Lattice gas on the breathing kagome lattice, with a hard core, V₂, V₃, V₄ and V₄′

The infinite breathing kagome lattice has sites (0,0), (2,0), (0,2), repeated with periods (5,0) and (0,5), with metric R² = x² + xy + y². Each site has an occupation n = 0 or 1, and H = Σ V nᵢnⱼ, counting each pair once, with couplings labelled by symmetry class. No two particles may form a pair of class 1.

class | R² | example | pairs per site
1 | 4 | (0,0) to (2,0) | 1
2 | 9 | (−3,0) to (0,0) | 1
3 | 19 | (−3,0) to (0,2) | 2
4 | 25 | (0,0) to (5,0) | 2
4′ | 25 | (0,2) to (5,2) | 1

Bound the least energy per site E₀ at each density θ from 0 to close packing, for (V₂, V₃, V₄, V₄′) = (12, 8, 2, 5), (5, 1, 3, 4), (3, 1, 1, 1) and (12, 7, 8, 2).

With spatial averages θ = ⟨n⟩ and P = ⟨nᵢnⱼ⟩, the energy per site is E = V₂P₂ + 2V₃P₃ + 2V₄P₄ + V₄′P₄′. An inequality that holds in every state of a small cluster can be averaged over all the cluster's symmetry images. That makes it a linear constraint on these moments in any configuration, periodic or not. Below, a, b, c, … are the values on a cluster's sites, in order, and brackets give the classes of their pairs. Coexisting domains of two structures attain the chord between their points (θ, E). Kanamori's method proves a chord to be E₀ by writing E minus the chord as a sum of nonnegative terms.

For (12, 8, 2, 5), E = 12P₂ + 16P₃ + 4P₄ + 5P₄′. A search of periodic cells suggests these structures, with moments (θ, P₂, P₃, P₄, P₄′):
I: the empty lattice; (0, 0, 0, 0, 0); E = 0
II: particles only where x − y ≡ 2, 13 mod 20 (12-site cell); (1/6, 0, 0, 0, 0); E = 0
III: particles only where 3x + y ≡ 0, 7 mod 15 (9-site cell); (2/9, 0, 0, 1/18, 1/9); E = 7/9
IV: particles only where x ≡ 2 mod 5 (3-site cell); (1/3, 0, 0, 1/3, 1/3); E = 3

Chord I–II is exact, as E = 12P₂ + 16P₃ + 4P₄ + 5P₄′ ≥ 0.
On the 6-site cluster a (2,0), b (5,0), c (0,2), d (5,2), e (0,5), f (2,5) [ac, bd, ef excluded; ab, ce, df in class 2; ad, ae, bc, bf, cf, de in 3; af, be, cd in 4′], the integer N = a+b+c+d+e+f has ⟨N⟩ = 6θ and ⟨N²⟩ = 6θ + 6P₂ + 12P₃ + 6P₄′, so (N−1)(N−2) ≥ 0 gives L₁ = 1 − 6θ + 3P₂ + 6P₃ + 3P₄′ ≥ 0.
On the 10-site cluster a (5,−3), b (0,0), c (2,0), d (5,0), e (7,0), f (0,2), g (5,2), k (0,5), l (2,5), m (0,7), add these lines, whose means follow the arrows:
  m − 2(b + e) − 3(a + c + d + f + g) → −18θ
  4cd + 3(ac + ad) + fk + gl → 12P₂
  3(ab + ae + cg + df) → 12P₃
  3(af + ag + bd + ce) → 12P₄
  3fg → 3P₄′
  2(bg + ef) − (bl + cm + dm + ek) → 0, in a further class 5, with R² = 39
  2be − (bm + em) → 0, in a further class 6′, with R² = 49
Over 128 allowed states the least sum is −3, so L₂ = 1 − 6θ + 4P₂ + 4P₃ + 4P₄ + P₄′ ≥ 0.
Chord II–III is exact, as E − (14θ − 7/3) = (4/3)L₁ + L₂ + 4P₂ + 4P₃ ≥ 0.
On a (0,−3), b (−3,0), c (0,0), d (2,0), e (0,2) [cd, ce, de excluded; ab, ac, bc in 2; ad, be in 3; ae, bd in 4], N = a+b+c+d+e has ⟨N⟩ = 5θ and ⟨N²⟩ = 5θ + 6P₂ + 4P₃ + 4P₄, so (N−1)(N−2) ≥ 0 gives L₃ = 1 − 5θ + 3P₂ + 2P₃ + 2P₄ ≥ 0.
Chord III–IV is exact, as E − (20θ − 11/3) = (5/3)L₁ + 2L₃ + P₂ + 2P₃ ≥ 0.
On (0,0), (2,0), (0,2) [all pairs excluded], only one particle fits, so L₄ = 1 − 3θ ≥ 0.
Also 1/3 − θ = (1/3)L₄, so IV is close-packed.

So at chemical potential μ the ground state has θ = 1/6 for 0 < μ < 14 and θ = 2/9 for 14 < μ < 20. A linear program at fixed θ also bounds E₀, starting from the range that the one-site moment leaves each term alone (Fréchet's inequalities). The table gives its bound at the θ of II, III and IV as larger clusters are admitted, and the worst gap there, relative to |E| = 3 of IV.

θ | 1/6 | 2/9 | 1/3 | gap
each term alone (Fréchet) | 0 | 0 | 0 | 100%
plus L on ≤ 3 sites | 0 | 0 | 0 | 100%
plus L on ≤ 5 sites | 0 | 2/9 | 4/3 | 56%
plus L on ≤ 6 sites | 0 | 7/9 | 3 | 0
plus L on ≤ 10 sites | 0 | 7/9 | 3 | 0

For (5, 1, 3, 4), E = 5P₂ + 2P₃ + 6P₄ + 4P₄′. The candidates are:
I: θ = 0, E = 0
II: θ = 1/6, E = 0
V: particles only at (5,−3), (0,0), (2,5), with periods (10,0), (0,10) (12-site cell); (1/4, 0, 1/8, 0, 0); E = 1/4
VI: particles only where x − y ≡ 0, 7, 8 mod 15 (9-site cell); (1/3, 0, 1/3, 0, 0); E = 2/3

Chord I–II is exact, as E = 5P₂ + 2P₃ + 6P₄ + 4P₄′ ≥ 0.
Chord II–V is exact, as E − (3θ − 1/2) = (1/2)L₂ + 3P₂ + 4P₄ + (7/2)P₄′ ≥ 0.
Chord V–VI is exact, as E − (5θ − 1) = L₃ + 2P₂ + 4P₄ + 4P₄′ ≥ 0.
So θ = 1/6 for 0 < μ < 3 and θ = 1/4 for 3 < μ < 5. At θ = 1/3 the linear program's bound, with Fréchet's inequalities always kept, drops from 2/3 to 1/2 without L₃. No other single L matters there.

For (3, 1, 1, 1), E = 3P₂ + 2P₃ + 2P₄ + P₄′. The candidates are:
I: θ = 0, E = 0
II: θ = 1/6, E = 0
V: θ = 1/4, E = 1/4
VII: particles only where 2x + y ≡ 0, 9 mod 10 (6-site cell); (1/3, 0, 1/6, 1/6, 0); E = 2/3

Chord I–II is exact, as E = 3P₂ + 2P₃ + 2P₄ + P₄′ ≥ 0.
Chord II–V is exact, as E − (3θ − 1/2) = (1/2)L₂ + P₂ + (1/2)P₄′ ≥ 0.
Chord V–VII is exact, as E − (5θ − 1) = L₃ + P₄′ ≥ 0.
So θ = 1/6 for 0 < μ < 3 and θ = 1/4 for 3 < μ < 5. At θ = 1/3 the linear program's bound drops from 2/3 to 1/2 without L₃. No other single L matters there.

For (12, 7, 8, 2), E = 12P₂ + 14P₃ + 16P₄ + 2P₄′. The candidates are:
I: θ = 0, E = 0
II: θ = 1/6, E = 0
VIII: particles only at (7,−5), (0,0), (7,0), (7,5), (0,7), with periods (15,0), (0,15) (27-site cell); (5/27, 0, 0, 0, 1/9); E = 2/9
IX: particles only at (0,−13), (5,−5), (−3,0), (0,0), (7,0), (7,5), (−5,7), (0,7), (0,10), with periods (10,10), (−10,20) (36-site cell); (1/4, 1/12, 0, 0, 1/6); E = 4/3
X: particles only where 2x − y ≡ 0, 3, 14, 19, 20, 28 mod 35 (21-site cell); (2/7, 1/7, 0, 0, 1/7); E = 2
XI: particles only where x − y ≡ 0 mod 3 (9-site cell); (1/3, 1/3, 0, 0, 0); E = 4

Chord I–II is exact, as E = 12P₂ + 14P₃ + 16P₄ + 2P₄′ ≥ 0.
Chord II–VIII is exact, as E − (12θ − 2) = 2L₂ + 4P₂ + 6P₃ + 8P₄ ≥ 0.
On a (0,−5), b (2,−5), c (5,−5), d (0,−3), e (5,−3), f (−5,0), g (−3,0), k (0,0), l (2,0), m (5,0), o (−5,2), p (0,2), r (−5,5), s (−3,5), t (0,5), add:
  c + r − (a + f + m + t) − 3(d + g + l + p) − 4k → −18θ
  4(dg + dk + gk) + 2(lm + pt) + el + ps → 18P₂
  3(dl + gp) + 2(ag + df + lt + mp) + bk + ek + ko + ks → 18P₃
  2(dp + gl) + ak + bg + do + ep + fk + km + kt + ls → 12P₄
  −(bl + ck + de + gs + kr + op) → −6P₄′
  al + ao + bf + fp − (ae + cp + fs + lr) → 0, in class 5
  dm + et + gt + ms − (bm + cg + dr + ot) → 0, in a further class 6, with R² = 49
Over 2,304 allowed states the least sum is −4, so L₅ = 2 − 9θ + 9P₂ + 9P₃ + 6P₄ − 3P₄′ ≥ 0.
Chord VIII–IX is exact, as E − ((120/7)θ − 62/21) = (18/7)L₂ + (4/21)L₅ + 2P₃ + (32/7)P₄ ≥ 0.
Chord IX–X is exact, as E − ((56/3)θ − 10/3) = 2L₂ + (4/3)L₃ + (10/3)P₃ + (16/3)P₄ ≥ 0.
On a (−3,0), b (0,0), c (2,0), d (0,2) [bc, bd, cd excluded; ab in 2; ad in 3; ac in 4], N = a+b+c+d has ⟨N⟩ = 4θ and ⟨N²⟩ = 4θ + 2P₂ + 2P₃ + 2P₄, so (N−1)(N−2) ≥ 0 gives L₆ = 1 − 4θ + P₂ + P₃ + P₄ ≥ 0.
On a (0,0), b (2,0), c (5,0), d (0,2), e (0,5) [ab, ad, bd excluded; bc, de in 2; be, cd in 3; ac, ae in 4; ce in 4′], N = a+b+c+d+e has ⟨N⟩ = 5θ and ⟨N²⟩ = 5θ + 4P₂ + 4P₃ + 4P₄ + 2P₄′, so (N−1)(N−2) ≥ 0 gives L₇ = 1 − 5θ + 2P₂ + 2P₃ + 2P₄ + P₄′ ≥ 0.
Chord X–XI is exact, as E − (42θ − 10) = 8L₆ + 2L₇ + 2P₃ + 4P₄ ≥ 0.
So θ = 1/6 for 0 < μ < 12, θ = 5/27 for 12 < μ < 120/7, θ = 1/4 for 120/7 < μ < 56/3 and θ = 2/7 for 56/3 < μ < 42. At θ = 1/3 the linear program's bound drops from 4 to 28/9 without L₆. No other single L matters there.

The searches whose results were kept took 0.4 s, with candidate clusters and inequalities already listed.